A lower bound worked in full for the thioformaldehyde radical cation (H₂CS⁺), (5e, 4o)

The model geometry is planar C2v, with these bond lengths in Å: C–S 1.59; each C–H 1.11. Angle: H1–C–H2 118°. H is the Coulomb Hamiltonian of 5 electrons in the 4 natural orbitals of a ²B₂ CASSCF/def2-SVP solution, with 9 inner orbitals (6 a₁, 1 b₁, 2 b₂) kept full.

Orbitals (C2v labels; main atomic weights):
1 (a₁): σ(C–S, C–H); S 3p 33%, S 3s 30%, C 2s 25%
2 (b₁): π(C–S); S 3p 65%, C 2p 34%
3 (b₂): S 3p
4 (b₁): π*(C–S); C 2p 63%, S 3p 34%

With E_pq = Σ_σ a†_pσ a_qσ, and leaving out the constant energy of the nuclei and inner orbitals, H = Σ h_pq E_pq + ½ Σ (pq|rs)(E_pq E_rs − δ_qr E_ps). The integrals below, rounded to whole millihartrees (mEh), define this finite model, whose lower bounds say nothing about the continuum. Those not related to them by permutation symmetry are zero.
h₁₁ = −2552, h₂₂ = −2257, h₃₃ = −2218, h₄₄ = −1976, h₂₄ = −119
(11|11) = 419, (22|22) = 426, (33|33) = 475, (44|44) = 447, (11|22) = 382, (11|33) = 392, (11|44) = 400, (22|33) = 383, (22|44) = 412, (33|44) = 356
(12|12) = 33, (13|13) = 48, (14|14) = 59, (23|23) = 17, (24|24) = 121, (34|34) = 12
(11|24) = 14, (12|14) = 5, (22|24) = 15, (23|34) = 13, (24|33) = 73, (24|44) = −36

Enclose its lowest doublet energy E by a trial state and a certificate short enough to check.

Energy bounds are rounded outwards (lower ones down, upper ones up), and floors on eigenvalues and the certificate's constant are rounded down. Gaps come from the printed energies.

The determinant Φ with occupations |2210⟩ has E₀ = 2h₁₁ + 2h₂₂ + h₃₃ + (11|11) + (22|22) + 4(11|22) + 2(11|33) + 2(22|33) − 2(12|12) − (13|13) − (23|23) = −8044. These orthogonal functions have its spin:
E₄₂²Φ/2, with coupling to Φ (24|24) = 121, lies −2h₂₂ + 2h₄₄ − (22|22) + (44|44) − 4(11|22) + 4(11|44) − 2(22|33) + 2(33|44) + 2(12|12) − 2(14|14) + (23|23) − (34|34) = 554 above it
E₄₁²Φ/2, with coupling to Φ (14|14) = 59, lies −2h₁₁ + 2h₄₄ − (11|11) + (44|44) − 4(11|22) − 2(11|33) + 4(22|44) + 2(33|44) + 2(12|12) + (13|13) − 2(24|24) − (34|34) = 1088 above it
E₃₂E₄₃Φ, with squared norm 2 and coupling to Φ −h₂₄ − 2(11|24) + (12|14) − (22|24) + 2(23|34) − (24|33) = 34
On Φ and these, H − E₀ has the lower triangle [0; 121, 554; 59, 33, 1088; 34, 46, 5, 435]. The coefficients 1, −0.2, −0.05, −0.05 give E ≤ −8044 − 30.1275/1.0475 ≤ −8072.76. Full CI, which is numerically exact, gives E ≤ −8073.473, so the correlation energy E₀ − E is 29.473 mEh.

On 5 electrons, H is a sum over pairs of K = (h + h′)/4 + v, where h and h′ act on the pair's two electrons and v is their repulsion. A doublet has on average 4 singlet and 6 triplet pairs. Each costs at least K's lowest eigenvalue for its spin (the D condition). The normalized pair 11 has 2×(−2552)/4 + 419 = −857.0, and 12 has (−2552 − 2257)/4 + 382 ± 33. Here are K's blocks, as rounded lower triangles, each with a floor on its eigenvalues that was proved by exact elimination.
Singlet 11, 22, 24, 33, 44: [−857.0; 33.0, −702.5; 7.1, −20.9, −525.3; 48.0, 17.0, 18.4, −634.0; 59.0, 121.0, −93.0, 12.0, −541.0] ≥ −877.8
Singlet 12, 14: [−787.3; −10.8, −673.0] ≥ −788.4
Singlet 13: −752.5
Singlet 23, 34: [−718.8; 56.3, −680.5] ≥ −759.2
Triplet 12, 14: [−853.3; −20.8, −791.0] ≥ −859.7
Triplet 13: −848.5
Triplet 23, 34: [−752.8; −30.3, −704.5] ≥ −767.4
Triplet 24: at least −767.3
So E ≥ −4×877.8 − 6×859.7 = −8669.4, a gap of 2022% of the correlation energy.

Holes give the Q condition. The full shell has the Fock elements F₁₁ = −2552 + 419 + 2×382 − 33 + 2×392 − 48 + 2×400 − 59 = 75, F₂₂ = −2257 + 426 + 2×382 − 33 + 2×383 − 17 + 2×412 − 121 = 352, F₃₃ = −2218 + 475 + 2×392 − 48 + 2×383 − 17 + 2×356 − 12 = 442, F₄₄ = −1976 + 447 + 2×400 − 59 + 2×412 − 121 + 2×356 − 12 = 615 and F₂₄ = 16, and the energy tr(h + F) = −7519. Its 3 holes have −F for h and the same repulsion, and form 1.5 singlet and 1.5 triplet pairs.
Singlet 11, 22, 24, 33, 44: [344.0; 33.0, 74.0; 7.1, 9.9, 49.5; 48.0, 17.0, 18.4, 33.0; 59.0, 121.0, −62.2, 12.0, −168.0] ≥ −234.9
Singlet 12, 14: [201.5; 11.0, 114.0] ≥ 112.6
Singlet 13: 181.5
Singlet 23, 34: [3.0; 78.0, −160.5] ≥ −191.8
Triplet 12, 14: [135.5; 1.0, −4.0] ≥ −4.1
Triplet 13: 85.5
Triplet 23, 34: [−31.0; −52.0, −184.5] ≥ −200.5
Triplet 24: −192.5
So E ≥ −7519 − 1.5×234.9 − 1.5×200.5 = −8172.1, a gap of 335%.

Subtracting squares first does better. Let γ_pq = ⟨E_pq⟩ and Γ_pq,rs = Σ_στ ⟨a†_pσ a†_qτ a_sτ a_rσ⟩ = Γ_qp,sr = Γ_rs,pq in a real state, so that ⟨H⟩ = Σ h_pq γ_pq + ½ Σ (pr|qs) Γ_pq,rs. ‖B‖² is ⟨B†B⟩ summed over any spin components, P†_pq = a†_p↑a†_q↓ + a†_q↑a†_p↓ (one term if p = q), T†_pq creates a normalized triplet pair, and σ_pq = a†_p σ a_q with Pauli's matrices.
s₁ = ‖T†₁₄ − 0.54T†₁₂‖² = 3.8748 − 1.9374γ₁₁ − 0.4374γ₂₂ − 1.5γ₄₄ + 1.62γ₂₄ + 0.1458Γ₁₂,₁₂ − 0.1458Γ₁₂,₂₁ + 0.5Γ₁₄,₁₄ − 0.5Γ₁₄,₄₁ − 0.54Γ₁₂,₁₄ + 0.54Γ₁₂,₄₁
s₂ = ‖E₁₄ − 0.4E₁₂ − 0.09E₂₁ + 0.08E₄₁‖² = 0.0145γ₁₁ + 0.16γ₂₂ + γ₄₄ − 0.8γ₂₄ + 0.1681Γ₁₂,₂₁ + 1.0064Γ₁₄,₄₁ + 0.072Γ₁₁,₂₂ − 0.244Γ₁₁,₂₄ + 0.16Γ₁₁,₄₄ − 0.8144Γ₁₂,₄₁
s₃ = ‖E₁₂ + 0.42E₁₄ + 0.22E₂₁ + 0.03E₄₁‖² = 0.0493γ₁₁ + γ₂₂ + 0.1764γ₄₄ + 0.84γ₂₄ + 1.0484Γ₁₂,₂₁ + 0.1773Γ₁₄,₄₁ + 0.44Γ₁₁,₂₂ + 0.2448Γ₁₁,₂₄ + 0.0252Γ₁₁,₄₄ + 0.8532Γ₁₂,₄₁
s₄ = ‖P†₁₁ + 0.64P†₂₄ + 0.55P†₃₃ + 0.04P†₄₄‖² = 2.1233 − γ₁₁ − 0.4096γ₂₂ − 0.3025γ₃₃ − 0.4112γ₄₄ − 0.0512γ₂₄ + 0.5Γ₁₁,₁₁ + 0.4096Γ₂₄,₂₄ + 0.4096Γ₂₄,₄₂ + 0.15125Γ₃₃,₃₃ + 0.0008Γ₄₄,₄₄ + 1.28Γ₁₁,₂₄ + 0.55Γ₁₁,₃₃ + 0.04Γ₁₁,₄₄ + 0.704Γ₂₄,₃₃ + 0.0512Γ₂₄,₄₄ + 0.022Γ₃₃,₄₄
s₅ = ‖σ₄₄ − 0.54σ₂₄ + 0.11σ₄₂ + 0.1σ₃₃‖² = 0.0363γ₂₂ + 0.03γ₃₃ + 3.8748γ₄₄ + 0.66γ₂₄ − 0.6074Γ₂₄,₂₄ − 0.3037Γ₂₄,₄₂ − 0.03Γ₃₃,₃₃ − 0.2Γ₃₄,₃₄ − 0.4Γ₃₄,₄₃ − 3Γ₄₄,₄₄ + 0.3564Γ₂₂,₄₄ + 0.172Γ₂₃,₃₄ + 0.086Γ₂₃,₄₃ + 2.58Γ₂₄,₄₄
s₆ = ‖P†₁₃‖² = 2 − γ₁₁ − γ₃₃ + Γ₁₃,₁₃ + Γ₁₃,₃₁
s₇ = ‖P†₂₄ − 0.5P†₁₁ − 0.26P†₃₃ − 0.02P†₄₄‖² = 2.318 − 0.25γ₁₁ − γ₂₂ − 0.0676γ₃₃ − 1.0004γ₄₄ + 0.04γ₂₄ + 0.125Γ₁₁,₁₁ + Γ₂₄,₂₄ + Γ₂₄,₄₂ + 0.0338Γ₃₃,₃₃ + 0.0002Γ₄₄,₄₄ − Γ₁₁,₂₄ + 0.13Γ₁₁,₃₃ + 0.01Γ₁₁,₄₄ − 0.52Γ₂₄,₃₃ − 0.04Γ₂₄,₄₄ + 0.0052Γ₃₃,₄₄
s₈ = ‖P†₂₂ − 0.78P†₂₄ + 0.22P†₄₄‖² = 2.2652 − 1.6084γ₂₂ − 0.6568γ₄₄ + 1.9032γ₂₄ + 0.5Γ₂₂,₂₂ + 0.6084Γ₂₄,₂₄ + 0.6084Γ₂₄,₄₂ + 0.0242Γ₄₄,₄₄ − 1.56Γ₂₂,₂₄ + 0.22Γ₂₂,₄₄ − 0.3432Γ₂₄,₄₄
s₉ = ‖T†₁₂ + 0.54T†₁₄‖² = 3.8748 − 1.9374γ₁₁ − 1.5γ₂₂ − 0.4374γ₄₄ − 1.62γ₂₄ + 0.5Γ₁₂,₁₂ − 0.5Γ₁₂,₂₁ + 0.1458Γ₁₄,₁₄ − 0.1458Γ₁₄,₄₁ + 0.54Γ₁₂,₁₄ − 0.54Γ₁₂,₄₁
s₁₀ = ‖σ₂₄ + 0.57σ₄₄ − 0.21σ₄₂ − 0.09σ₃₃‖² = 0.1323γ₂₂ + 0.0243γ₃₃ + 3.9747γ₄₄ − 0.7182γ₂₄ − 2.0882Γ₂₄,₂₄ − 1.0441Γ₂₄,₄₂ − 0.0243Γ₃₃,₃₃ + 0.1026Γ₃₄,₃₄ + 0.2052Γ₃₄,₄₃ − 0.9747Γ₄₄,₄₄ + 1.26Γ₂₂,₄₄ + 0.2844Γ₂₃,₃₄ + 0.1422Γ₂₃,₄₃ − 2.7018Γ₂₄,₄₄

In ⟨H⟩ − 200.2s₁ − 142s₂ − 33s₃ − 73s₄ − 40s₅ − 34.2s₆ − 34s₇ − 20s₈ − 19.9s₉ − 5s₁₀, these coefficients change:
constant: −3.8748×200.2 − 2.1233×73 − 2×34.2 − 2.318×34 − 2.2652×20 − 3.8748×19.9 ≥ −1200.37
γ₁₁: −2552 + 1.9374×200.2 − 0.0145×142 − 0.0493×33 + 73 + 34.2 + 0.25×34 + 1.9374×19.9 ≈ −2013.56
γ₂₂: −2257 + 0.4374×200.2 − 0.16×142 − 33 + 0.4096×73 − 0.0363×40 + 34 + 1.6084×20 + 1.5×19.9 − 0.1323×5 ≈ −2101.35
γ₃₃: −2218 + 0.3025×73 − 0.03×40 + 34.2 + 0.0676×34 − 0.0243×5 ≈ −2160.74
γ₄₄: −1976 + 1.5×200.2 − 142 − 0.1764×33 + 0.4112×73 − 3.8748×40 + 1.0004×34 + 0.6568×20 + 0.4374×19.9 − 3.9747×5 ≈ −1912.52
γ₂₄: −238 − 1.62×200.2 + 0.8×142 − 0.84×33 + 0.0512×73 − 0.66×40 − 0.04×34 − 1.9032×20 + 1.62×19.9 + 0.7182×5 ≈ −502.7
Γ₁₁,₁₁: 209.5 − 0.5×73 − 0.125×34 = 168.75
Γ₁₂,₁₂: 382 − 0.1458×200.2 − 0.5×19.9 ≈ 342.86
Γ₁₂,₂₁: 33 + 0.1458×200.2 − 0.1681×142 − 1.0484×33 + 0.5×19.9 ≈ 13.67
Γ₁₃,₁₃: 392 − 34.2 = 357.8
Γ₁₃,₃₁: 48 − 34.2 = 13.8
Γ₁₄,₁₄: 400 − 0.5×200.2 − 0.1458×19.9 ≈ 297
Γ₁₄,₄₁: 59 + 0.5×200.2 − 1.0064×142 − 0.1773×33 + 0.1458×19.9 ≈ 13.24
Γ₂₂,₂₂: 213 − 0.5×20 = 203
Γ₂₄,₂₄: 412 − 0.4096×73 + 0.6074×40 − 34 − 0.6084×20 + 2.0882×5 ≈ 370.67
Γ₂₄,₄₂: 121 − 0.4096×73 + 0.3037×40 − 34 − 0.6084×20 + 1.0441×5 ≈ 62.3
Γ₃₃,₃₃: 237.5 − 0.15125×73 + 0.03×40 − 0.0338×34 + 0.0243×5 ≈ 226.63
Γ₃₄,₃₄: 356 + 0.2×40 − 0.1026×5 ≈ 363.49
Γ₃₄,₄₃: 12 + 0.4×40 − 0.2052×5 ≈ 26.97
Γ₄₄,₄₄: 223.5 − 0.0008×73 + 3×40 − 0.0002×34 − 0.0242×20 + 0.9747×5 ≈ 347.82
Γ₁₁,₂₂: 33 − 0.072×142 − 0.44×33 ≈ 8.26
Γ₁₁,₂₄: 10 + 0.244×142 − 0.2448×33 − 1.28×73 + 34 ≈ −22.87
Γ₁₁,₃₃: 48 − 0.55×73 − 0.13×34 = 3.43
Γ₁₁,₄₄: 59 − 0.16×142 − 0.0252×33 − 0.04×73 − 0.01×34 ≈ 32.19
Γ₁₂,₁₄: 28 + 0.54×200.2 − 0.54×19.9 ≈ 125.36
Γ₁₂,₄₁: 10 − 0.54×200.2 + 0.8144×142 − 0.8532×33 + 0.54×19.9 ≈ 0.13
Γ₂₂,₂₄: 30 + 1.56×20 = 61.2
Γ₂₂,₄₄: 121 − 0.3564×40 − 0.22×20 − 1.26×5 ≈ 96.04
Γ₂₃,₃₄: 26 − 0.172×40 − 0.2844×5 ≈ 17.7
Γ₂₃,₄₃: 146 − 0.086×40 − 0.1422×5 ≈ 141.85
Γ₂₄,₃₃: 26 − 0.704×73 + 0.52×34 ≈ −7.71
Γ₂₄,₄₄: −72 − 0.0512×73 − 2.58×40 + 0.04×34 + 0.3432×20 + 2.7018×5 ≈ −157.2
Γ₃₃,₄₄: 12 − 0.022×73 − 0.0052×34 ≈ 10.22
Sharing each, unrounded, among its equal moments gives new integrals, and a new K.
Singlet 11, 22, 24, 33, 44: [−669.28; 8.26, −644.67; −16.17, −45.59, −570.50; 3.43, 17.00, −5.45, −627.11; 32.19, 96.04, −200.03, 10.22, −260.61] ≥ −672.20
Singlet 12, 14: [−672.20; −0.09, −671.28] ≥ −672.21
Singlet 13: at least −671.98
Singlet 23, 34: [−665.52; 16.94, −627.85] ≥ −672.02
Triplet 12, 14: [−699.54; −0.22, −697.76] ≥ −699.57
Triplet 13: at least −699.58
Triplet 23, 34: [−699.52; 0.76, −681.80] ≥ −699.56
Triplet 24: at least −695.10
So E ≥ −1200.37 − 4×672.21 − 6×699.58 = −8086.69, a gap of 45%, and with the short trial state −8086.69 ≤ E ≤ −8072.76.

What each square buys, with the weights optimized afresh each time:
square | E ≥ with those up to it | E ≥ with all but it
s₁ | −8512 | −8351
s₂ | −8308 | −8259.5
s₃ | −8248.7 | −8202.5
s₄ | −8195.9 | −8160.1
s₅ | −8158.3 | −8107.0
s₆ | −8135.0 | −8129.3
s₇ | −8111.6 | −8097.8
s₈ | −8100.5 | −8111.6
s₉ | −8091.9 | −8100.5
s₁₀ | −8085.8 | −8091.9

A semidefinite program over all squares of aa, a†a† and a†a (DQG) certifies −8074.707 (a gap of 4.2%, in 0.08 s). Adding T1 and T2′, the sums of two squares of cubic operators whose three-electron terms cancel, gives −8073.474 (exact but for rounding).